Twelve spin-polarized electrons on Haldane's sphere at 2l = 15 with softened Coulomb repulsion in the n = 1 level

N = 12 spin-polarized electrons share the 16 orbitals of one Landau level on a sphere, a finite shell with l = 15/2. That is the value 2l = (5/4) N of the conjugate Laughlin ν = 4/5 state. With n_m the number of pairs of angular momentum 2l − m (m odd), and Haldane's pseudopotentials V_m as coefficients,
H = 0.3218 n₁ + 0.28 n₃ + 0.2493 n₅ + 0.2285 n₇ + 0.2148 n₉ + 0.206 n₁₁ + 0.2009 n₁₃ + 0.1988 n₁₅.
These are the rounded values for 1/√(r² + 4) (in units of e²/εℓ) in the n = 1 Landau level, with r the chord in magnetic lengths ℓ and radius √(13/2). There is no neutralizing background. Bound the ground-state energy E.

Bounds are rounded outwards (lower ones down, upper ones up), and the certificate's constant down. Gaps come from the printed numbers.

The 8 numbers n_m ≥ 0 sum to 66. Spread evenly over the pair states they give 17.21594, the mean energy of all 1,820 states. The occupations 1111000111111110 of the L_z orbitals give E ≤ 17.11601. An unrestricted determinant (70 ms) gives E ≤ 17.09104. The best vector in 86 occupation states (20 ms) gives E ≤ 17.06849. Gaps to the best upper bound are given as shares of the 0.14745 gained below that mean.

Minimizing ⟨H⟩ over mean n_m, under conditions that every state obeys, bounds E from below. The rank-k density multipole has the square G_k = 12 + 2 Σ R_k(m) n_m ≥ 0, where the 6j symbol in R_k(m) = 16(−1)^m{15/2 15/2 15−m; 15/2 15/2 k} makes it a polynomial in x = (15 − m)(16 − m)/127.5 − 1: R₁ = x, R₂ = (255 x² + 2 x − 85)/168. The four holes form h_m = n_m − (1/2) w_m ≥ 0 pairs in a channel of w_m states, so n₁ ≥ 29/2, n₃ ≥ 25/2, n₅ ≥ 21/2 and so on.
With G₁ alone, the minimum 16.71408 has n₃ = 195/23 and n₅ ≈ 57.52, where R₁ ≈ 0.224, −0.137 and G₁ = 0. Dually, with rounded multipliers, every V_m ≥ 0.2609 + 0.0851 R₁, and Σ R_k n_m ≥ −6, so E ≥ 66·0.2609 − 6·0.0851 ≥ 16.70880.
With G₁ and G₂ alone, the minimum 17.05131 has n₁ ≈ 15.74, n₅ ≈ 39.50 and n₁₅ ≈ 10.76, where R₂ ≈ 0.137, −0.479, 1.000 and G₁ = G₂ = 0. Dually, again with rounded multipliers, every V_m ≥ 0.2670 + 0.0818 R₁ + 0.0136 R₂, so E ≥ 66·0.2670 − 6·0.0954 ≥ 17.04960.
With G₁, …, G₃ alone, the minimum 17.05172 has n₁ ≈ 16.23, n₅ ≈ 36.08, n₇ ≈ 3.79 and n₁₅ = 9.9, where R₃ ≈ −0.282, 0.187, 0.454, −1.000 and G₁ = G₂ = G₃ = 0.
With G₁, …, G₅ alone, the minimum 17.05798 has n₁ ≈ 15.54, n₃ ≈ 4.37, n₅ ≈ 30.91 and n₁₁ ≈ 15.17, where R₅ ≈ −0.443, 0.375, −0.195, 0.348 and G₁ = G₂ = G₅ = 0.
Each row gives the bound, and the multipole that its minimum violates most, both from unrounded n_m.
conditions | E ≥ | gap | worst multipole | time
G_k, k ≤ 1 | 16.71408 | 240% | G₂ = −50 | <1 ms
G_k, k ≤ 2 | 17.05131 | 12% | G₅ = −39 | <1 ms
G_k, k ≤ 3 | 17.05172 | 11% | G₅ = −38 | <1 ms
G_k, k ≤ 4 | 17.05172 | 11% | G₅ = −38 | <1 ms
G_k, k ≤ 5 | 17.05798 | 7.1% | G₆ = −28 | <1 ms
G_k, k ≤ 6 | 17.06111 | 5.0% | G₁₃ = −9.0 | <1 ms
G_k, k ≤ 8 | 17.06125 | 4.9% | G₁₃ = −4.9 | 1 ms
G_k, k ≤ 10 | 17.06127 | 4.9% | G₁₃ = −4.2 | 2 ms
G_k, k ≤ 12 | 17.06127 | 4.9% | G₁₃ = −4.2 | 2 ms
G_k, k ≤ 15 | 17.06141 | 4.8% | all ≥ 0 | 1 ms
all G_k, holes | 17.06454 | 2.7% | all ≥ 0 | 2 ms
Onsager's choice, subtracting the potential's own multipole expansion, gives 17.05401 (gap 9.8%).

A rounded certificate for the full linear program subtracts
0.034895 G₁ + 0.017763 h₁ + 0.005521 h₃ + 0.002721 h₉ + 0.005963 h₁₁ + 0.008526 h₁₃ + 0.009711 h₁₅
from H, leaving the constant −0.0214735 and pair energies ≥ 0.2588787. So E ≥ 66·0.2588787 − 0.0214735 ≥ 17.06452. The best trial state's excess of 0.00397 over that sits, by unrounded values, in h₉ (50%), h₁₁ (22%), h₃ (19%) and h₁₃ (6%), with the other 3% in smaller terms. The unrounded certificate, which isn't printed, proves the stronger 17.06454.

For cubic O, O†O + OO† has no three-body part, so it constrains the n_m too. Its positivity for O = a†a†a† (T1: 18 blocks up to 3×3, 20 ms) leaves the bound as it is. Adding O = a†a†a (T2: 22 blocks up to 8×8, 50 ms) gives 17.06758 (gap 0.62%). In all, 17.06758 ≤ E ≤ 17.06849, with the lower bound from the run with T2, whose own certificate isn't printed.

The mean n_m at each optimum, and the structure factor from all the unrounded n_m (uncertified):
m | x | spread evenly | linear program | + T1, T2 | best trial
1 | 0.65 | 15.95 | 14.50 | 14.50 | 14.50
3 | 0.22 | 13.75 | 12.50 | 12.50 | 12.64
5 | −0.14 | 11.55 | 12.55 | 13.41 | 13.09
7 | −0.44 | 9.35 | 12.45 | 10.56 | 10.86
9 | −0.67 | 7.15 | 6.50 | 7.46 | 7.23
11 | −0.84 | 4.95 | 4.50 | 4.57 | 4.65
13 | −0.95 | 2.75 | 2.50 | 2.50 | 2.53
15 | −1.00 | 0.55 | 0.50 | 0.50 | 0.51
G_k/12 for k = 1, …, 12, linear program: 0, 0.02, 0.70, 0.35, 0.09, 0.44, 0.42, 0.22, 0.38, 0.42, 0.16, 0.04.
+ T1, T2: 0.00, 0.06, 0.62, 0.37, 0.20, 0.30, 0.38, 0.42, 0.34, 0.24, 0.19, 0.15.
Best trial: 0.00, 0.07, 0.61, 0.37, 0.19, 0.33, 0.39, 0.36, 0.34, 0.28, 0.18, 0.14.

Adding ⟨H⟩ ≤ 17.06851 (just above the upper bound) and extremizing each quantity proves that every ground state has 14.50 ≤ ⟨n₁⟩ ≤ 14.59, 12.50 ≤ ⟨n₃⟩ ≤ 12.80, 6.98 ≤ ⟨G₃⟩ ≤ 7.71 and G₁ ≤ 0.0247. As L(L + 1) = 63.75 G₁, its angular momentum is L = 0, out of a possible 24.